Building the Kantorovich potential of five electrons on 6 sites of a triangular lattice

A finite lattice model has five electrons, at most two per site. Along two unit vectors at 60°, the sites are A (3,0), B (1,1), C (2,1), D (0,2), E (1,2), F (0,3):

      A
   B C
  D E
   F

The screened pair energy 100 exp(−r/2)/r is rounded to w = 61, 24, 18, 10, 7 at squared distances r² = 1, 3, 4, 7, 9. A pair on one site has w = 120. The mean occupations are ρ = A 0.2, B 0.4, C 1.7, D 0.5, E 0.6, F 1.6. A plan is a mixture of configurations (lists of occupied sites) with these means, and V is the least mean repulsion of any plan. No quantum state with these occupations has less.

The pair energies are
    A   B   C   D   E   F
A 120  24  61  10  18   7
B     120  61  61  61  24
C         120  24  61  18
D             120  61  61
E                 120  61
F                     120

Given any potential u on the sites, call a configuration's repulsion minus its sum of u its net energy. If c is the lowest of the 126 net energies, averaging gives V ≥ c + Σ u_i ρ_i. Start from the Fermi–Amaldi potential, 4/5 of Σ_j w_ij ρ_j, rounded: u = A 131, B 210, C 254, D 209, E 265, F 241. The lowest are ACDEF, BCCFF, with c = 382 − 131 − 254 − 209 − 265 − 241 = −718, so V ≥ −718 + 1191.1 = 473.1.

If every lowest configuration has at most k electrons in a set S, but ρ(S) > k, raising u on S by δ gains δ(ρ(S) − k), until a fuller configuration ties. Each step scans many sets for an S with a large gain. It lists the configurations that are lowest, then one that ties with them soonest and its present net energy.
1. S = EF has ρ = 2.2 but gets 2 from ACDEF, BCCFF. BCEFF has 3 there, at 509 − 210 − 254 − 265 − 241 − 241 = −702, so δ = 16. Now u = (131, 210, 254, 209, 281, 257), c = −750, V ≥ 476.3.
2. S = CE has ρ = 2.3 but gets 2 from ACDEF, BCCFF, BCEFF. CCEFF has 3 there, at 556 − 254 − 254 − 281 − 257 − 257 = −747, so δ = 3. Now u = (131, 210, 257, 209, 284, 257), c = −756, V ≥ 477.2.
3. S = CD has ρ = 2.2 but gets at most 2 from ACDEF, BCCFF, BCEFF, CCEFF. CCDEF has 3 there, at 509 − 257 − 257 − 209 − 284 − 257 = −755, so δ = 1. Now u = (131, 210, 258, 210, 284, 257), c = −758, V ≥ 477.4.
4. S = BDEF has ρ = 3.1 but gets 3 from ACDEF, BCCFF, CCDEF, CCDFF, CCEFF. BCEFF has 4 there, at 509 − 210 − 258 − 284 − 257 − 257 = −757, so δ = 1. Now u = (131, 211, 258, 211, 285, 258), c = −761, V ≥ 477.5.

The lowest configurations can now be mixed into ρ, and such a plan attains the bound:
probability | configuration | repulsion | sum of u
0.3 | BCCFF | 61 + 61 + 24 + 24 + 120 + 18 + 18 + 18 + 18 + 120 = 482 | 1243
0.2 | ACDEF | 61 + 10 + 18 + 7 + 24 + 61 + 18 + 61 + 61 + 61 = 382 | 1143
0.2 | CCDEF | 120 + 24 + 61 + 18 + 24 + 61 + 18 + 61 + 61 + 61 = 509 | 1270
0.1 | BCEFF | 61 + 61 + 24 + 24 + 61 + 18 + 18 + 61 + 61 + 120 = 509 | 1270
0.1 | CCDFF | 120 + 24 + 18 + 18 + 24 + 18 + 18 + 61 + 61 + 120 = 482 | 1243
0.1 | CCEFF | 120 + 61 + 18 + 18 + 61 + 18 + 18 + 61 + 61 + 120 = 556 | 1317
Hence V = 0.3·482 + 0.2·382 + 0.2·509 + 0.1·509 + 0.1·482 + 0.1·556 = 477.5, which is 267.08 below the mean field, ½Σ_ij w_ij ρ_i ρ_j = 744.58. Relative to that 267.08, the gap was 1.6% initially, 0.45% after step 1, 0.11% after step 2 and 0.037% after step 3.

A state with this density exceeds V by its mean net energy above c. The next configurations are ACEFF (3 above), ABCFF (9 above), ABCEF (14 above), ABEFF (25 above), ACEEF (30 above) and BCDEF (31 above). So any state with this density, quantum or classical, whose repulsion is at most 477.8 has at least 90% of its probability on the six lowest ones.